Rydberg blockade on a 22-site patch of the kagome lattice, at detuning Δ = 3

22 atoms sit on a triangular grid of spacing 1 (dots are empty):
 .   1   2   3   4   .
   .   5   .   6   .
 7   8   9  10  11  12
  13   .  14   .  15
16  17  18  19  20  21
   .  22   .   .   .
A radius of 1.9 blockades 61 pairs. No such pair may be doubly excited. In units of half the Rabi frequency, H = −Σ σˣᵢ − Δk on the allowed configurations, where k counts excited atoms and Δ = 3. Bound the lowest energy E₀.

Bounds, including those on Hψ/ψ, ⟨k⟩ and the cliques' levels, are rounded outwards (lower ones down, upper ones up). Widths come from the printed bounds.

Keeping the blockade only inside the cliques {1,2,5}, {3,4,6}, {7,8,13}, {9,18}, {10,15,19}, {11,14,20}, {12,21}, {16,17,22} enlarges the space, which can only lower the energy. Each clique is then a superatom whose drive grows as √size, with lowest level −(3 + √(9 + 4×3))/2 > −3.792 and −(3 + √(9 + 4×2))/2 > −3.562, so E₀ ≥ −6×3.792 − 2×3.562 = −29.876.

Off-diagonal elements are ≤ 0, so E₀ ≥ min Hψ/ψ for any ψ > 0 (Barta). The N(k) configurations with k excitations leave at most F(k) atoms free to be excited. Take ψ = 1.36ᵏ. Then Hψ/ψ (last column) is lowest for an excited set that leaves the most free:
k | N | such a set | its free atoms | F | −k/1.36 − 3k − 1.36F ≥
0 | 1 | {} | {1…22} | 22 | −29.92
1 | 22 | {1} | {3,4,6,7,9…22} | 18 | −28.22
2 | 170 | {1,7} | {3,4,6,9,10,11,12,14,15,17…22} | 15 | −27.88
3 | 583 | {4,12,20} | {1,2,5,7,8,9,10,13,16,17,18,22} | 12 | −27.53
4 | 931 | {4,10,12,20} | {1,2,7,8,13,16,17,18,22} | 9 | −27.19
5 | 690 | {2,4,10,12,20} | {7,8,13,16,17,18,22} | 7 | −28.2
6 | 234 | {1,3,7,9,11,21} | {17,19,22} | 3 | −26.5
7 | 36 | {1,3,7,9,11,17,19} | {21} | 1 | −27.51
8 | 2 | {1,3,7,9,11,17,19,21} | {} | 0 | −29.89
So this ψ gives E₀ ≥ −29.92. From above, ψ = 6.2ᵏ weights the rows by N×38.44ᵏ, mostly k = 6 (5.1%), k = 7 (30.1%) and k = 8 (64.4%). The unrounded weights give ⟨k⟩ ≥ 7.584, so E₀ ≤ −(3 + 2/6.2)⟨k⟩ ≤ −25.19.

Now let ψ be any function of k. Barta gives E₀ ≥ −27.56 if every ratio r(k) = ψ(k+1)/ψ(k) has F(k)r(k) ≤ 27.56 − 3k − k/r(k−1). Rounding each down:
  r(0) = 27.56/22 → 1.252
  r(1) = (27.56 − 3 − 1/1.252)/18 → 1.32
  r(2) = (27.56 − 6 − 2/1.32)/15 → 1.336
  r(3) = (27.56 − 9 − 3/1.336)/12 → 1.359
  r(4) = (27.56 − 12 − 4/1.359)/9 → 1.401
  r(5) = (27.56 − 15 − 5/1.401)/7 → 1.284
  r(6) = (27.56 − 18 − 6/1.284)/3 → 1.629
  r(7) = (27.56 − 21 − 7/1.629)/1 → 2.262
and finally 27.56 − 24 − 8/2.262 ≈ 0.023 ≥ 0. This is a tridiagonal eigenproblem with squared off-diagonals (k+1)F(k) = 22, 36, 45, 48, 45, 42, 21, 8. Rayleigh's upper bound replaces F(k) by its mean (k+1)N(k+1)/N(k), giving 22, 2²×170/22 ≈ 30.9, 3²×583/170 ≈ 30.9, 4²×931/583 ≈ 25.6, 5²×690/931 ≈ 18.5, 6²×234/690 ≈ 12.2, 7²×36/234 ≈ 7.54, 8²×2/36 ≈ 3.56.

Barta's and Rayleigh's bounds, each optimized separately, with parameters counted after symmetry and widths relative to the 2.4312 that driving provably gains below −24:
  ψ(k), from the two tridiagonal eigenvalues (8 parameters): [−27.5542, −25.2183], 96.1%
  a factor per excited atom (22 parameters, 0.1 s): [−28.9803, −26.4308], 105%
  × a function of k (29 parameters, 0.1 s): [−27.2667, −26.4308], 34%
  × a factor per free atom (51 parameters, 1 s): [−26.5185, −26.4312], 3.6%
  eigenvector (all 2669 configurations): [−26.4313, −26.4312]

Eigenvectors also give E₀ ≥ −24.6143 at Δ = 2.75 and −28.2709 at 3.25. By concavity in Δ, the ground state's ⟨k⟩ lies between 4(26.4312 − 24.6143) = 7.2676 and 4(28.2709 − 26.4312) = 7.3588. So a measurement finds one of the 2 maximum independent sets with probability ≥ ⟨k⟩ − 7 ≥ 0.2676 (numerically 0.49).